Bounds on the magnetization curve of the spin-1/2 Heisenberg antiferromagnet on a modulated simple cubic lattice, J = (1/3, 1, 3/4)

Spins 1/2 sit on an infinite simple cubic lattice with a periodic pattern of couplings. Its 3D cell has four sites (A1 to A4), and A2(1,0,0) is A2 shifted by (1,0,0) cells. Each cell's twelve bonds form three symmetry classes:
class 1, J₁ = 1/3: A1–A2, A1–A2(1,0,0), A3–A4, A3–A4(0,1,0) (making chains)
class 2, J₂ = 1: A1–A2(0,−1,0), A1–A2(1,−1,0), A3–A4(−1,0,0), A3–A4(−1,1,0) (making chains)
class 3, J₃ = 3/4: A1–A3(1,0,1), A1–A4, A2–A3, A2–A4(0,1,1) (making chains)
H = Σ J Sᵢ·Sⱼ − h Σ Sᶻᵢ counts each bond once, with ħ = 1. Bound the ground-state energy per site e at every h ≥ 0, and the field h* at which all spins become polarized.

Decimal bounds and ranges are rounded outwards (lower ends down, upper ends up). Gaps and the trial energy's size come from the rounded bounds.

Let c₁, c₂, c₃ be the mean of ⟨S·S⟩ over each class, and m that of ⟨Sᶻ⟩. Then e = (1/3)c₁ + c₂ + (3/4)c₃ − hm. A piece with total spin T has Tᶻ ≤ T, so any rising line under its levels, plotted against T, is an operator inequality in Tᶻ. Averaged over the piece's symmetry copies, it holds for these means in any state. S₁, S₂, … are a piece's spins as listed, and a sum of spins shares its letter with its quantum number.

The bond A1–A2 has levels −3/4, 1/4 at T = 0, 1, so c₁ ≥ max[−3/4, 2m − 3/4].
The bond A1–A2(0,−1,0) likewise gives c₂ ≥ max[−3/4, 2m − 3/4].
The bond A1–A3(1,0,1) likewise gives c₃ ≥ max[−3/4, 2m − 3/4].
(a) On the four-arm star {A1, A4, A2(0,−1,0), A2(1,−1,0), A3(1,0,1)}, K = S₂+S₃+S₄+S₅ and T = S₁+K give S₁·K = (1/2)T(T+1) − (1/2)K(K+1) − 3/8. Its lowest level for each T is −1, −3/2, 1 at T = 1/2, 3/2, 5/2, and Tᶻ averages to 5m. So
  2c₂ + 2c₃ ≥ max[−3/2, (25/2)m − 21/4].
(b) On the six-arm star {A1, A2, A4, A2(1,0,0), A2(0,−1,0), A2(1,−1,0), A3(1,0,1)}, K = S₂+…+S₇ and T = S₁+K give S₁·K = (1/2)T(T+1) − (1/2)K(K+1) − 3/8. Its lowest level for each T is −1, −3/2, −2, 3/2 at T = 1/2, 3/2, 5/2, 7/2, and Tᶻ averages to 7m. So
  2c₁ + 2c₂ + 2c₃ ≥ max[−2, (49/2)m − 43/4].
(c) On the square {A1, A4(0,0,1), A2(0,−1,0), A3(1,0,1)} (opposite corners first), K = S₁+S₂, L = S₃+S₄ and T = K+L give K·L = (1/2)T(T+1) − (1/2)L(L+1) − (1/2)K(K+1). Its lowest level for each T is −2, −1, 1 at T = 0, 1, 2, and Tᶻ averages to 4m. So
  2c₂ + 2c₃ ≥ max[−2, 4m − 2, 8m − 3].

Minimizing e under these, with c₁ ≤ 1/4, c₂ ≤ 1/4, c₃ ≤ 1/4 and |m| ≤ 1/2, gives a broken line:
h | optimal c₁, c₂, c₃ | optimal m | e ≥
0 to 1/2 | −1/4, −3/4, 0 | 0 | −5/6
1/2 to 4/3 | −1/4, −1/2, −1/4 | 1/8 | −37/48 − (1/8)h
4/3 to 8/3 | −3/8, −3/8, −1/4 | 3/16 | −11/16 − (3/16)h
8/3 to 25/6 | −1/4, −1/4, −1/4 | 1/4 | −25/48 − (1/4)h
above 25/6 | 1/4, 1/4, 1/4 | 1/2 | 25/48 − (1/2)h
As e is concave in h, and its slope is at least −1/2, only the corners need proof, each by a positive combination of the inequalities:
  h = 0: e = (1/4)c₂ + (5/12)(c₂ + c₃) + (1/3)(c₁ + c₂ + c₃) ≥ −3/16 − 5/16 − 1/3 = −5/6
  h = 1/2: e = (1/4)(c₂ − 2m) + (5/12)(c₂ + c₃) + (1/3)(c₁ + c₂ + c₃) ≥ −3/16 − 5/16 − 1/3 = −5/6
  h = 4/3: e = (1/4)(c₂ − 2m) + (1/3)(c₁ + c₂ + c₃) + (5/12)(c₂ + c₃ − 2m) ≥ −3/16 − 1/3 − 5/12 = −15/16
  h = 8/3: e = (1/3)(c₁ − 2m) + (1/4)(c₂ − 2m) + (3/4)(c₂ + c₃ − 2m) ≥ −1/4 − 3/16 − 3/4 = −19/16
  h = 25/6: e = (1/3)(c₁ − 2m) + (c₂ − 2m) + (3/4)(c₃ − 2m) ≥ −1/4 − 3/4 − 9/16 = −25/16

Trial states give upper bounds. In the cone state the spins have azimuth 0° at A1, 180° at A2, 0° at A3, 180° at A4, advancing by 0°, 0° and 180° per cell along the axes, and one polar angle θ. So e ≤ −(25/48) sin²θ + (25/48) cos²θ − (1/2)h cos θ, which is least at cos θ = (6/25)h, up to 1.
State 1 has all spins up: c₁ = 1/4, c₂ = 1/4, c₃ = 1/4 and m = 1/2, so e ≤ 25/48 − (1/2)h.

The pieces are added one at a time below. Gaps are relative to 0.520, the size of the trial energy at h = 0. The last column is what the inequalities allow once e is at most the trial energy, before that is rounded.
h | e ≥ from bonds | with (a) | with (b) | with (c) | e ≤ | gap | m over its saturated value
0 | −1.563 | −1.000 | −0.834 | −0.834 | −0.520 (cone) | 60% | ≤ 0.50
1 | −1.563 | −1.000 | −0.928 | −0.896 | −0.580 (cone) | 61% | ≤ 0.62
2 | −1.563 | −1.157 | −1.115 | −1.063 | −0.760 (cone) | 58% | ≤ 0.74
3 | −1.563 | −1.344 | −1.320 | −1.271 | −1.060 (cone) | 41% | 0.18 to 0.86
4 | −1.563 | −1.532 | −1.528 | −1.521 | −1.480 (cone) | 7.9% | 0.44 to 0.98

Above h = 25/6 the lower bound equals the polarized state's energy, so h* ≤ 25/6 < 4.167. The cone is lower than that state up to h = 25/6. So h* = 25/6 exactly.